Weighted Anderson clusters for the spin-½ Heisenberg chain

Each site n ∈ ℤ has a spin Sₙ of length ½ (ħ = 1), and

H = Σₙ Sₙ·Sₙ₊₁.

Bound the ground-state energy per site, e, by sharing each coupling among its copies in a finite cluster, equally and then optimally.

Gaps and percentage ranges come from the printed, rounded bounds, and the ranges are rounded outwards (lower ends down, upper ends up).

If the translates of K add up to H, then e is at least K's lowest level. All bounds are verified and rounded outwards. On S₁S₂, equal shares give

K = S₁·S₂.

The sectors of K begin at −0.75 for total spin 0 (1 multiplet) and 0.25 for 1 (1). So e ≥ −0.75.

On S₁…S₅, equal shares give

K = (1/4) (S₁·S₂ + S₂·S₃ + S₃·S₄ + S₄·S₅).

The sectors of K begin at −0.482 for total spin ½ (5 multiplets), −0.202 for 3/2 (4) and 0.25 for 5/2 (1). The lowest is a root of 256λ³ + 128λ² − 4λ − 3. So e ≥ −0.482.

The lowest multiplet has ⟨S₁·S₂⟩ = −0.58, ⟨S₂·S₃⟩ = −0.38, ⟨S₃·S₄⟩ = −0.38 and ⟨S₄·S₅⟩ = −0.58. To first order, moving part of a positive coupling to a copy with a higher mean raises the level. Optimizing and rounding gives

K = (1/6) S₁·S₂ + (1/3) S₂·S₃ + (1/3) S₃·S₄ + (1/6) S₄·S₅.

The sectors of K begin at −(2 + √13)/12 ≈ −0.4671 for total spin ½, −0.287 for 3/2 and 0.25 for 5/2. So e ≥ −0.468.

Matrix-product states of bond dimension χ give e ≤ −0.427 (χ = 2), −0.4410 (χ = 4), −0.4428 (χ = 8), −0.4430 (χ = 16) and −0.4431 (χ = 32 to 48). The table has each cluster's lower bound with equal shares, that level's total spin, and the bound with optimized shares. A gap is the distance to −0.4431 as a fraction of |e| ≈ 0.4431.

cluster | states | equal shares | total spin | gap | optimized | gap | time
S₁S₂ | 4 | −0.75 | 0 | 69% | −0.75 | 69% | 0.01 s
S₁S₂S₃ | 8 | −0.5 | ½ | 13% | −0.5 | 13% | 0.01 s
S₁…S₄ | 16 | −0.539 | 0 | 22% | −0.5 | 13% | 0.01 s
S₁…S₅ | 32 | −0.482 | ½ | 8.8% | −0.468 | 5.6% | 0.01 s
S₁…S₆ | 64 | −0.499 | 0 | 13% | −0.468 | 5.6% | 0.01 s
S₁…S₇ | 128 | −0.473 | ½ | 6.7% | −0.457 | 3.1% | 0.02 s
S₁…S₈ | 256 | −0.483 | 0 | 9.0% | −0.457 | 3.1% | 0.04 s
S₁…S₉ | 512 | −0.468 | ½ | 5.6% | −0.4516 | 1.9% | 0.05 s
S₁…S₁₀ | 1024 | −0.474 | 0 | 7.0% | −0.4516 | 1.9% | 0.1 s
S₁…S₁₁ | 2048 | −0.464 | ½ | 4.7% | −0.4490 | 1.3% | 0.1 s
S₁…S₁₂ | 4096 | −0.468 | 0 | 5.6% | −0.4490 | 1.3% | 0.4 s
S₁…S₁₃ | 8192 | −0.461 | ½ | 4.0% | −0.4474 | 0.97% | 0.4 s
S₁…S₁₄ | 16384 | −0.464 | 0 | 4.7% | −0.4474 | 0.97% | 3 s

So −0.4474 ≤ e ≤ −0.4431. The lower bound comes from the row S₁…S₁₃, by a separate certificate that is not printed. Optimized, S₁…S₇ already beats the −0.461 of 13 spins with equal shares.

On S₁…S₁₃, the rounded shares below, listed from left to right, prove e ≥ −0.4480. This cluster's −0.4474 in the table above uses the shares before rounding. At the optimum, some state of the lowest level gives all copies of a term one mean. The means are uncertified.

term | copies' means at equal shares | new shares | common mean at the optimum | trial state
Sₙ·Sₙ₊₁ | −0.64, −0.31, −0.53, −0.38, −0.47, −0.43, −0.43, −0.47, −0.38, −0.53, −0.31, −0.64 | 0.01, 0.04, 0.08, 0.1, 0.13, 0.14, 0.14, 0.13, 0.1, 0.08, 0.04, 0.01 | −0.447 | −0.443

The classical energy is −0.25, so fluctuations deepen it by 77.2 to 79.0%. Linear spin-wave theory gives −0.4317, above [−0.4474, −0.4431].